Stark shift of 4-cyanoaniline at 10 kV/cm

Treat 4-cyanoaniline (SMILES N#Cc1ccc(N)cc1) as a rigid rotor with principal axes a, b and c, ignoring nuclear spin and any torsion or inversion (whose tunnelling can average away a component of a real dipole). Its calculated dipole (B3LYP/def2-SVPD) is 7.08 D along the a axis and 0.62 D along the c axis. With no angular momentum about the field, a state is a function of the field's direction n = (x, y, z) in the frame (a, b, c). In GHz, with its rounded rotational constants, a coupling of 0.5034 per D·kV/cm and L = −i n×∇ on the unit sphere,

H = 5.56 L_x² + 0.983 L_y² + 0.835 L_z² − 35.6x − 3.1z.

Bound its lowest eigenvalue E, and how well 10 kV/cm orients the dipole. All claims are about this model, not about experiment.

Bounds, including derived ones and any figure marked "at least", are rounded outwards (lower ones down, upper ones up), and the field term's minimum is rounded down. Gaps and percentages come from the printed bounds.

The field term alone gives E ≥ −35.7348. To use the kinetic energy, take Barta's bound E ≥ min Hψ/ψ with ψ = exp(k·n). The linear part of this local energy is (1.818k_x − 35.6)x + (6.543k_z − 3.1)z, when k_y = 0, and the rest is −5.56(n×k)_x² − 0.983(n×k)_y² − 0.835(n×k)_z². Cancelling the linear part, with k ≈ (19.6, 0, 0.474), proves E ≥ −378, worse than before. The better choice k = (4, 0, 0.228) has

Hψ/ψ ≈ −28.328x − 1.6082z − 0.0511x² + 1.793xz − 13.649y² − 15.728z².

Add 15.787(x² + y² + z² − 1), which is zero, and complete the squares:

15.74(x + 0.05697z − 0.9001)² + 2.138y² + 0.007925(z + 0.3589)² − 28.5371.

Done in exact fractions, this gives E ≥ −28.538.

From above, k = (4.4, 0, 0.24) has |⟨n⟩| = coth 2|k| − 1/(2|k|) = 0.88653235, with |k| = 4.4065406, and energy (0.88653235/4.4065406)(0.909·4.4² + 3.2715·0.24² − 35.6·4.4 − 3.1·0.24). Hence E ≤ −28.0849.

For a convergent ladder, keep the spherical harmonics up to J, and within the rest replace the field term by its minimum, about −35.7348. That lowers H and leaves only shell J + 1 coupled; higher shells lie above 0.835(J + 2)(J + 3) − 35.7348. At J = 0 the coupled levels solve E = −35.6²/[3(−33.92 − E)] − 3.1²/[3(−29.19 − E)], the rest of shell 1 lies at −29.34, and the bound is the least of all these.

J | lower | Ritz (upper) | gap/|E| | time
0 | −44 | 0 | 157% | 7 ms
1 | −41 | −19 | 78% | 6 ms
2 | −37 | −25 | 43% | 5 ms
3 | −31.0 | −27.5 | 12% | 5 ms
4 | −28.35 | −27.99 | 1.3% | 7 ms
5 | −28.108 | −28.083 | 0.089% | 8 ms
6 | −28.0944 | −28.0929 | 0.0053% | 10 ms
7 | −28.093765 | −28.093706 | 0.00021% | 10 ms
8 | −28.093743 | −28.093740 | 1.1×10⁻⁵% | 20 ms

So the exponentials miss E by 1.6% from below and 0.031% from above, and the ladder passes them at J = 4 and J = 6. Second-order perturbation theory, −(35.6²/1.818 + 3.1²/6.543)/3 = −233, is too low by at least 200. Harmonic libration about the field, with quanta 7.888 and 8.382, gives half their sum less 35.7348, or −27.6, too high by at least 0.49. Taken alone, the dipole along a gives [−28.019, −28.018] and the dipole along c gives [−0.46921, −0.46920]; their sum is too low by at least 0.39.

E is concave in the field, and its slope against the relative field is −√(35.6² + 3.1²)⟨cos⟩, for the angle between dipole and field. At 9.9 and 10.1 kV/cm it is at least −27.77716 and −28.41054, against at most −28.09374 midway. So (−27.77716 + 28.09374)/0.01 ≤ √(35.6² + 3.1²)⟨cos⟩ ≤ (−28.09374 + 28.41054)/0.01, and for 4-cyanoaniline ⟨cos⟩ lies in [0.88591, 0.88654]. The last Ritz state has ⟨n⟩ = (0.885, 0, 0.048), uncertified, for a dipole along (0.996, 0, 0.087). The next eigenvalue of this H, 1.818 above E without a field, lies in [−15.65793, −15.65789] by the last row's matrices, which is 12.4358 to 12.4359 above it.

Gaps and ratios use the printed bounds unless stated. Intermediate decimals and uncertified values are each rounded from full precision. The comparisons with E use the table's best bounds, which are tighter than the worked exponentials'.